Casimir bounds for Fe₁₂ as a closed ladder of 6 rungs with crossed diagonals

All 12 sites are Fe³⁺ (s = 5/2). H = Σ J Sᵢ·Sⱼ over 30 bonds (model values, cm⁻¹):
J = 60 on 1–12, 3–10, 4–9, 6–7
J = 50 on 1–7, 2–8, 3–9, 4–10, 5–11, 6–12
J = 20 on 1–2, 2–3, 10–11, 11–12
J = 10 on 1–6, 1–8, 2–7, 2–9, 3–4, 3–8, 4–5, 4–11, 5–6, 5–10, 5–12, 6–11, 7–8, 7–12, 8–9, 9–10
Bound E₀, the lowest of its 2.2×10⁹ energies, by splitting H into solvable pieces.

Bounds are rounded outwards (lower ones down, upper ones up). Gaps, the slack and its shares come from the printed numbers.

If H is a sum of pieces, E₀ is at least the sum of their lowest eigenvalues. S(A) sums the spins on the sites A, so S(A)² = Σ s(s+1) + 2Σ Sᵢ·Sⱼ. Two such spins of sizes a and b, coupled to c (written a ⊗ b → c), have S(A)·S(B) = [c(c+1) − a(a+1) − b(b+1)]/2. Images are under the 4 symmetries generated by (1 3)(4 6)(7 9)(10 12) and (1 10)(2 11)(3 12)(4 7)(5 8)(6 9).

Minimizing each bond, E₀ ≥ −4×20×(5/2)×(5/2 + 1) − 16×10×(5/2)×(5/2 + 1) − 6×50×(5/2)×(5/2 + 1) − 4×60×(5/2)×(5/2 + 1) = −6825. That would need S₁·S(2,6,7,8,12) = −5×8.75 = −43.75, below its minimum −33.75.

A star is a site with some of its neighbours. A linear program shares the couplings among stars:
  10 S₄·S(5,9,10,11) ≥ −10×(5/2)×(10 + 1) = −275; likewise S₆·S(5,7,11,12), S₇·S(1,2,6,8) and S₉·S(2,3,4,8)
  20 S₁·S(2,7,12) ≥ −20×(5/2)×(15/2 + 1) = −425; likewise S₃·S(2,9,10), S₁₀·S(3,4,11) and S₁₂·S(1,6,11)
  10 S₁·S(6,12) ≥ −10×(5/2)×(5 + 1) = −150; likewise S₃·S(4,10), S₁₀·S(3,9) and S₁₂·S(1,7)
  20 S₄·S(9,10) ≥ −20×(5/2)×(5 + 1) = −300; likewise S₆·S(7,12), S₇·S(1,6) and S₉·S(3,4)
  10 S₅·S(10,11) ≥ −10×(5/2)×(5 + 1) = −150; likewise S₅·S(11,12), S₈·S(1,2) and S₈·S(2,3)
  30 S₂·S₈ ≥ −30×(5/2)×(5/2 + 1) = −262.5; likewise S₅·S₁₁
Pairs in several pieces get their full J: 2×20 + 10 = 50 on 1–7; 2×20 + 2×10 = 60 on 1–12, 4–9; 30 + 2×10 = 50 on 2–8 (and pairs equivalent by symmetry). So E₀ ≥ −4×275 − 4×425 − 4×150 − 4×300 − 4×150 − 2×262.5 = −5725. No weights do better: ⟨Sᵢ·Sⱼ⟩ = −6.25 on 1–2, 1–6, 1–7, 1–8, 2–7, 4–5; −8.75 on 1–12, 2–8, 4–9 (and images) obeys all such inequalities at this energy. But it makes S(1,6,7,12)² = 35 + 2×(−4×6.25 − 2×8.75) = −50, below its minimum 0.

Adding triangles and tetrahedra:
  5 S(1,2,7,8)² ≥ 0; likewise S(2,3,8,9)², S(4,5,10,11)² and S(5,6,11,12)²
  5 S(1,6,7,12)² ≥ 0; likewise S(3,4,9,10)²
  25 S₁·S(7,12) ≥ −25×(5/2)×(5 + 1) = −375; likewise S₃·S(9,10), S₁₀·S(3,4) and S₁₂·S(1,6)
  10 S₂·S(1,8) ≥ −10×(5/2)×(5 + 1) = −150; likewise S₂·S(3,8), S₁₁·S(5,10) and S₁₁·S(5,12)
  5 S₄·S(9,10) ≥ −5×(5/2)×(5 + 1) = −75; likewise S₆·S(7,12), S₇·S(1,6) and S₉·S(3,4)
  10 S₂·S₈ ≥ −10×(5/2)×(5/2 + 1) = −87.5; likewise S₅·S₁₁
  40 S₄·S₉ ≥ −40×(5/2)×(5/2 + 1) = −350; likewise S₆·S₇
Pairs in several pieces get their full J: 2×10 = 20 on 1–2; 25 + 2×10 + 5 = 50 on 1–7; 2×25 + 10 = 60 on 1–12; 5×10 = 50 on 2–8; 40 + 10 + 2×5 = 60 on 4–9 (and pairs equivalent by symmetry). Subtract the squares' s(s+1) terms, 120×8.75 = 1050. So E₀ ≥ −4×375 − 4×150 − 4×75 − 2×87.5 − 2×350 − 1050 = −4325. Bicliques such as S(1,7)·S(2,6,8,12) gain nothing.

S(A)², S(B)² and S(A)·S(B) commute, so mixed pieces are solvable too, bonded or not:
  10 S₁·S(2,7,8,12) + 2.5 S(2,7,8,12)² is least at 5/2 ⊗ 5 → 5/2: 10×(−15) + 2.5×30 = −75 [4 images]
  10 S₁·S(2,7,12) ≥ −10×(5/2)×(15/2 + 1) = −212.5; likewise S₃·S(2,9,10), S₁₀·S(3,4,11) and S₁₂·S(1,6,11)
  −5 S₁·S(5,6,11) + 2.5 S(5,6,11)² is least at 5/2 ⊗ 5/2 → 5: −5×6.25 + 2.5×8.75 = −9.375 [4 images]
  30 S₄·S(9,10) + 5 S(9,10)² is least at 5/2 ⊗ 5 → 5/2: 30×(−15) + 5×30 = −300 [4 images]
  20 S₁·S₁₂ ≥ −20×(5/2)×(5/2 + 1) = −175; likewise S₃·S₁₀
  30 S₂·S₈ ≥ −30×(5/2)×(5/2 + 1) = −262.5; likewise S₅·S₁₁
Pairs in several pieces get their full J: 2×10 = 20 on 1–2; 5 − 5 = 0 on 1–5, 1–11; 10 + 5 − 5 = 10 on 1–6; 30 + 2×10 = 50 on 1–7; 20 + 4×10 = 60 on 1–12; 2×5 = 10 on 2–7, 4–5; 30 + 4×5 = 50 on 2–8; 2×30 = 60 on 4–9 (and pairs equivalent by symmetry). Subtract the squares' s(s+1) terms, 110×8.75 = 962.5. So E₀ ≥ −4×75 − 4×212.5 − 4×9.375 − 4×300 − 2×175 − 2×262.5 − 962.5 = −4225.

Any state's mean energy bounds E₀ from above. A collinear state with 2, 5, 7, 9, 10, 12 down frustrates 1–6, 1–8, 2–7, 2–9, 3–4, 3–8, 4–11, 5–10, 5–12, 6–11, 7–12, 9–10 and gives −4×375 − 6×312.5 − 4×125 − 4×62.5 + 12×62.5 = −3375. In a coupled state Sᵢ acts as gᵢS(A) (projection theorem), with g = 1 at first. Joining A to B adds the energy K times the product S(A)·S(B), where K = Σ J gᵢgⱼ over the bonds between them:
  Align S(1,6) to 5: g = 1/2, inner bonds 10×6.25 = 62.5.
  Align S(3,4) to 5: g = 1/2, inner bonds 10×6.25 = 62.5.
  Align S(7,12) to 5: g = 1/2, inner bonds 10×6.25 = 62.5.
  Align S(9,10) to 5: g = 1/2, inner bonds 10×6.25 = 62.5.
  S₂ with S₈, 5/2 ⊗ 5/2 → 0: product (0 − 8.75 − 8.75)/2 = −8.75, K = 50, energy −437.5.
  S(3,4) with S(9,10), 5 ⊗ 5 → 0: product (0 − 30 − 30)/2 = −30, K = 2×50×(1/2)×(1/2) + 2×60×(1/2)×(1/2) = 55, energy −1650.
  S(1,6) with S(7,12), 5 ⊗ 5 → 0: product (0 − 30 − 30)/2 = −30, K = 2×50×(1/2)×(1/2) + 2×60×(1/2)×(1/2) = 55, energy −1650.
  S₅ with S₁₁, 5/2 ⊗ 5/2 → 0: product (0 − 8.75 − 8.75)/2 = −8.75, K = 50, energy −437.5.
So E₀ ≤ 4×62.5 − 2×437.5 − 2×1650 = −3925, with S = 0.

method | certified E₀ | relative gap to −4029.8
30 bonds | ≥ −6825.0 | 69%
+ 312 stars | ≥ −5725.0 | 42%
+ 30 triangles and tetrahedra | ≥ −4325.0 | 7.3%
+ 72 bicliques | ≥ −4325.0 | 7.3%
20 pieces as above | ≥ −4225.0 | 4.8%
SDP, ⟨O†O⟩ ≥ 0 for O linear in the spins (22 moments, <0.1 s) | ≥ −4725.1 | 17%
SDP, O quadratic (621 moments, 0.8 s) | ≥ −4041.2 | 0.28%
collinear | ≤ −3375.0 | 16%
coupled | ≤ −3925.0 | 2.6%
matrix-product state (80 multiplets kept, S = 0, 2 s) | ≤ −4029.8 | 0

Uncertified ⟨Sᵢ·Sⱼ⟩, averaged over images, in the matrix-product state (coupled state in brackets): −4.52 (0.00) on 1–2, 6.20 (6.25) on 1–6, −7.20 (−7.50) on 1–7, 4.32 (0.00) on 1–8, −7.48 (−7.50) on 1–12, 4.08 (0.00) on 2–7, −8.32 (−8.75) on 2–8, −4.22 (0.00) on 4–5, −7.61 (−7.50) on 4–9. The last split's slack, −4029.8 + 4225 = 195.2, divides among its pieces by how far their means in that state (from unrounded correlations) exceed their minima:
piece | mean | minimum | share with images
10 S₁·S(2,7,12) | −192 | −212.5 | 42%
20 S₁·S₁₂ | −149.7 | −175 | 26%
30 S₂·S₈ | −249.7 | −262.5 | 13%
30 S₄·S(9,10) + 5 S(9,10)² | −294.9 | −300 | 10%
10 S₁·S(2,7,8,12) + 2.5 S(2,7,8,12)² | −72.9 | −75 | 4%
−5 S₁·S(5,6,11) + 2.5 S(5,6,11)² | −7.4 | −9.375 | 4%
Rounding makes the shares total 99%.